Bound states of a waveguide dead end with one lead

· A → · · · ·
· B · · · · ·
· C D E · · ·
F G H I J K L
M · N O P Q ·
· · · R · · ·

The lettered columns are 3, 2, 3, 2, 2, 2 and 3 wide, and the rows, from the top, 2, 3, 2, 2, 2 and 2 high. The arrow continues its row or column to infinity. With hard walls, bound the eigenvalues λₙ of −∇² below the continuum.

Bounds are rounded outwards (lower ones down, upper ones up). Gaps and binding energies come from the printed numbers.

The lead is 2 wide, so the continuum's edge is π²/4 = 2.467401. Cutting off the lead and separating these pieces, with Neumann conditions on all sides that aren't entirely wall, can only lower any level that lies below the edge:

piece | size | hard on | levels/π²
A | 2×2 | left, top | (1/4)² + (1/4)² = 1/8; too high: (1/4)² + (3/4)² = 5/8
B | 2×3 | left, right | too high: (1/2)² + 0 = 1/4
CG | 2×4 | bottom | 0 + (1/8)² = 1/64; 0 + (3/8)² = 9/64; too high: (1/2)² + (1/8)² = 17/64
DHN | 3×6 | bottom, top | 0 + (1/6)² = 1/36; 0 + (1/3)² = 1/9; (1/3)² + (1/6)² = 5/36; (1/3)² + (1/3)² = 2/9; too high: 0 + (1/2)² = 1/4
EIO | 2×6 | top | 0 + (1/12)² = 1/144; 0 + (1/4)² = 1/16; 0 + (5/12)² = 25/144; too high: (1/2)² + (1/12)² = 37/144
FM | 3×4 | left, bottom, top | (1/6)² + (1/4)² = 13/144; too high: (1/6)² + (1/2)² = 5/18
JKPQ | 4×4 | bottom, top | 0 + (1/4)² = 1/16; (1/4)² + (1/4)² = 1/8; too high: 0 + (1/2)² = 1/4
L | 3×2 | right, bottom, top | too high: (1/6)² + (1/2)² = 5/18
R | 2×2 | left, right, bottom | too high: (1/2)² + (1/4)² = 5/16

With 13 values below 1/4, at most 13 levels lie there. Hard walls around DEHINO (5×6, with 61/900, 34/225 and 169/900), FM (3×4, with 25/144) and JKPQ (4×4, with 1/8) prove at least five.

Cut each lead off. A hard wall at the cut raises the levels. A Robin wall with the coefficient κ = √(t − ε), where t is that lead's threshold, can only lower any level that lies below the energy ε. With ε at the edge, finite elements (Lehmann–Goerisch from below, Ritz from above) bracket the count:

lead kept, in widths | Robin levels ≥ | hard levels ≤ | count | time
0 | 0.4684, 0.8127, 1.131, 1.416, 1.538, 1.621, 2.055, 2.166, 2.217, 2.536 | 0.4686, 0.8128, 1.132, 1.417, 1.539, 1.622, 2.165, 2.214, 2.506 | 8 to 9 | 1.4 s
1/2 | 0.4684, 0.8127, 1.131, 1.416, 1.538, 1.621, 2.162, 2.200, 2.241, 2.535 | 0.4686, 0.8128, 1.132, 1.417, 1.539, 1.622, 2.165, 2.213, 2.420, 2.580 | 9 | 1.3 s
3/2 | 0.4684, 0.8127, 1.131, 1.416, 1.538, 1.621, 2.163, 2.209, 2.286, 2.532 | 0.4686, 0.8128, 1.132, 1.417, 1.539, 1.622, 2.165, 2.211, 2.319, 2.546 | 9 | 1.4 s

Putting ε at each level gives the lower bounds below, and trial tails that decay at the rate κ give the upper ones. Binding is the edge minus the upper bound.

n | κ | lower | upper | binding/edge | gap/binding
1 | 1.413 | 0.468496 | 0.468499 | 81.0% | 0.00015%
2 | 1.286 | 0.812717 | 0.812722 | 67.1% | 0.00030%
3 | 1.155 | 1.13167 | 1.13168 | 54.1% | 0.00075%
4 | 1.024 | 1.41662 | 1.41667 | 42.6% | 0.0048%
5 | 0.9635 | 1.53885 | 1.53887 | 37.6% | 0.0022%
6 | 0.9197 | 1.62121 | 1.62123 | 34.3% | 0.0024%
7 | 0.5508 | 2.16391 | 2.16395 | 12.3% | 0.013%
8 | 0.5075 | 2.20967 | 2.20972 | 10.4% | 0.019%
9 | 0.4081 | 2.30066 | 2.30075 | 6.75% | 0.054%

So exactly nine levels lie below the edge. The maps give the trial probabilities in percent (uncertified), with the sign of ψ, or ± where both signs matter.

n = 1, with under 1% in the lead:
 · <1  ·  ·  ·  ·  ·
 · <1  ·  ·  ·  ·  ·
 ·  1 11  4  ·  ·  ·
<1  2 32 21  4  1 <1
<1  ·  9 11  4 <1  ·
 ·  ·  · <1  ·  ·  ·

n = 2, with under 1% in the lead:
  ·  <1   ·   ·   ·   ·   ·
  ·  <1   ·   ·   ·   ·   ·
  ·  −5 −12  <1   ·   ·   ·
 <1  −6 −16  +7 +16  +5  <1
 <1   ·  ±1 +10 +17  +5   ·
  ·   ·   ·  <1   ·   ·   ·

n = 3, with under 1% in the lead (rounding makes the sum 98%):
  ·  <1   ·   ·   ·   ·   ·
  ·  <1   ·   ·   ·   ·   ·
  · +11  +9  −1   ·   ·   ·
 +1 +10 ±10  −7 +10 +11  <1
 <1   ·  −5  −4 +10  +9   ·
  ·   ·   ·  <1   ·   ·   ·

n = 4, with under 1% in the lead:
  ·  <1   ·   ·   ·   ·   ·
  ·  <1   ·   ·   ·   ·   ·
  ·  −3 +17 +15   ·   ·   ·
 −4  −6 ±11  ±9  +1  +2  <1
 −2   · −14 −13  ±1  +1   ·
  ·   ·   ·  −1   ·   ·   ·

n = 5, with under 1% in the lead:
  ·  <1   ·   ·   ·   ·   ·
  ·  <1   ·   ·   ·   ·   ·
  ·  +1  +1  +3   ·   ·   ·
+33  +4  −9  +7  ±2  −4  <1
+22   ·  −9  ±1  ±1  −3   ·
  ·   ·   ·  <1   ·   ·   ·

n = 6, with under 1% in the lead:
  ·  <1   ·   ·   ·   ·   ·
  ·  −1   ·   ·   ·   ·   ·
  ·  −9  −4  <1   ·   ·   ·
+17  ±2 ±10  −4  ±3  +9  +1
+15   ·  +8  −8  ±3  +6   ·
  ·   ·   ·  <1   ·   ·   ·

n = 7, with under 1% in the lead:
  ·  <1   ·   ·   ·   ·   ·
  ·  −2   ·   ·   ·   ·   ·
  ·  −7 +20  −2   ·   ·   ·
 ±2 −10  ±7 −16  ±2  −4  −1
 +2   ·  ±1 +12  +9  <1   ·
  ·   ·   ·  +3   ·   ·   ·

n = 8, with 1% in the lead:
  ·  +2   ·   ·   ·   ·   ·
  ·  +5   ·   ·   ·   ·   ·
  ·  +8  +5  +1   ·   ·   ·
 <1  −2 −12  ±4 −12 +12  +4
 <1   ·  ±6 +14  −4  +5   ·
  ·   ·   ·  +3   ·   ·   ·

n = 9, with 27% in the lead:
  · +42   ·   ·   ·   ·   ·
  · +20   ·   ·   ·   ·   ·
  ·  ±1  <1  <1   ·   ·   ·
 <1  −1  +1  <1  +1  −2  −1
 <1   ·  ±1  −1  +1  −1   ·
  ·   ·   ·  <1   ·   ·   ·